Casimir bounds for a Heisenberg magnet on an infinite decorated chain of four sites per cell

Site i has spin sᵢ and spin vector Sᵢ (ħ = 1). H is the sum of h over all shifts of the site numbers by multiples of 4. Enclose the ground-state energy per cell, e₀, for
  (a) h = 3S₁·S₃ + 3S₁·S₄ + 3S₂·S₄ + 5S₂·S₅ + S₃·S₄ + S₄·S₅ + 5S₄·S₇, with spin 1/2 on sites 1, 3 and 4; 1 on site 2
  (b) h = S₁·S₃ + S₁·S₄ + S₂·S₄ + S₂·S₅ + S₃·S₄ + S₄·S₅ + S₄·S₇, with all spins 1/2

Bounds are rounded outwards (lower ones down, upper ones up). Percentages come from the rounded numbers as printed.

(a) Giving each term its own lowest eigenvalue, e₀ ≥ −71/4. Larger blocks can do better, and the addition of angular momenta solves some of them. Translates of a term count as the same term.

If the spins of two groups of sites add up to p ≥ q, the scalar product of their spin vectors is at least −q(p + 1). Allowing stars (a site with some of its neighbours), write h as the sum of the left sides in
  2S₅·S₂ ≥ −2·(1/2)·2 = −2
  2S₇·S₄ ≥ −2·(1/2)·(3/2) = −3/2
  S₅·(S₂ + S₇) ≥ −(1/2)·(5/2) = −5/4
  2S₅·(S₂ + S₇ + S₈) ≥ −2·(1/2)·3 = −3
  2S₄·(S₂ + S₇) ≥ −2·(1/2)·(5/2) = −5/2
  S₄·(S₁ + S₂ + S₃ + S₅ + S₇) ≥ −(1/2)·4 = −2
The shared terms add up: 2 + 1 + 2 = 5 for S₂·S₅; 2 + 2 + 1 = 5 for S₄·S₇; 1 + 2 = 3 for S₁·S₃; 2 + 1 = 3 for S₁·S₄, S₂·S₄. So e₀ ≥ −49/4 = −12.25.

Over all pairs of a group with total spin S, Σ Sᵢ·Sⱼ = [S(S+1) − Σ sᵢ(sᵢ+1)]/2. Allowing fully connected groups, write h as the sum of the left sides in
  4S₅·S₂ ≥ −4·(1/2)·2 = −4
  S₅·(S₂ + S₇ + S₈) ≥ −(1/2)·3 = −3/2
  S₇·(S₄ + S₅) ≥ −(1/2)·2 = −1
  S₄·(S₂ + S₇) ≥ −5/4
  S₄·(S₁ + S₂ + S₇) ≥ −3/2
  S₄·(S₁ + S₂ + S₃ + S₇) ≥ −(1/2)·(7/2) = −7/4
  S₄·S₅ + S₄·S₇ + S₅·S₇ ≥ (3/4 − 3·(3/4))/2 = −3/4
Here 4 + 1 = 5 for S₂·S₅; 1 + 1 + 1 = 3 for S₁·S₃, S₁·S₄, S₂·S₄; 1 + 1 + 1 + 1 + 1 = 5 for S₄·S₇. So e₀ ≥ −47/4 = −11.75. Allowing bipartite blocks (two groups with every bond between them) gains nothing.

For an upper bound, take the state, repeated every eight sites, with
  S₂ + S₇ (spin 3/2) and S₄ + S₅ (spin 1) coupled to spin 1/2 up, with scalar product −5/2 and ⟨S₂ᶻ⟩ = 5/9, ⟨S₄ᶻ⟩ = ⟨S₅ᶻ⟩ = −1/6, ⟨S₇ᶻ⟩ = 5/18
  S₆ + S₁₁ (spin 3/2) and S₈ + S₉ (spin 1) coupled to spin 1/2 down, with scalar product −5/2 and ⟨S₆ᶻ⟩ = −5/9, ⟨S₈ᶻ⟩ = ⟨S₉ᶻ⟩ = 1/6, ⟨S₁₁ᶻ⟩ = −5/18
In a group of sites at its largest spin p, Sᵢ acts as sᵢ/p times the group's spin, and an inner bond gives sᵢsⱼ. The moments follow from a rule: if spins p and q are coupled to total spin S with Sᶻ = S, the first has the mean z component [S(S+1) + p(p+1) − q(q+1)]/(2S + 2). A bond between separate factors of the state gives ⟨Sᵢᶻ⟩⟨Sⱼᶻ⟩. Two cells give e₀ ≤ [3·(−5/12) + 3·(1/6)·(−1/6) + 3·(−5/6) + 5·(−5/6) + (−5/18)·(−1/6) + 1/4 + 5·(−5/12) + 3·(−5/12) + 3·(−1/6)·(1/6) + 3·(−5/6) + 5·(−5/6) + (5/18)·(1/6) + 1/4 + 5·(−5/12)]/2 = −1057/108 ≤ −9.7870.

Hence −11.75 ≤ e₀ ≤ −9.7870, a gap of 20% of the trial energy's depth below the spectrum's mean (at 0). A ring of 12 sites gives −10.213 (uncertified).

(b) Term by term, e₀ ≥ −21/4.

Allowing stars, write h as the sum of the left sides in
  S₅·(S₂ + S₇) ≥ −1
  S₄·(S₁ + S₂ + S₃ + S₅ + S₇) ≥ −7/4
So e₀ ≥ −11/4 = −2.75.

Allowing fully connected groups, write h as the sum of the left sides in
  (1/4)S₅·(S₂ + S₇ + S₈) ≥ −(1/4)·(1/2)·(5/2) = −5/16
  (1/4)S₇·(S₄ + S₅ + S₈) ≥ −5/16
  (1/4)S₄·(S₁ + S₃ + S₇) ≥ −5/16
  (1/4)S₄·(S₁ + S₂ + S₃ + S₇) ≥ −(1/4)·(1/2)·3 = −3/8
  (1/4)[S₁·S₃ + S₁·S₄ + S₃·S₄] ≥ (1/4)(3/4 − 3·(3/4))/2 = −3/16
  (3/4)[S₂·S₄ + S₂·S₅ + S₄·S₅] ≥ (3/4)(3/4 − 3·(3/4))/2 = −9/16
  (1/4)[S₄·S₅ + S₄·S₇ + S₅·S₇] ≥ −3/16
Here 1/4 + 3/4 = 1 for S₂·S₅, S₂·S₄; 1/4 + 1/4 + 1/4 + 1/4 = 1 for S₁·S₃, S₁·S₄, S₄·S₇, S₃·S₄; 3/4 + 1/4 = 1 for S₄·S₅. So e₀ ≥ −9/4 = −2.25. Allowing bipartite blocks gains nothing.

For an upper bound, take the state, repeated every four sites, with
  S₄ + S₅ (spin 1) and S₂ + S₇ (spin 1) coupled to spin 0, with scalar product −2
This gives ⟨h⟩ = −1/2 − 1/2 − 1/2 + 1/4 − 1/2 = −7/4 = −1.75.

Hence −2.25 ≤ e₀ ≤ −1.75, a gap of 29% of the trial energy's depth below the spectrum's mean (at 0). A ring of 12 sites gives −1.834.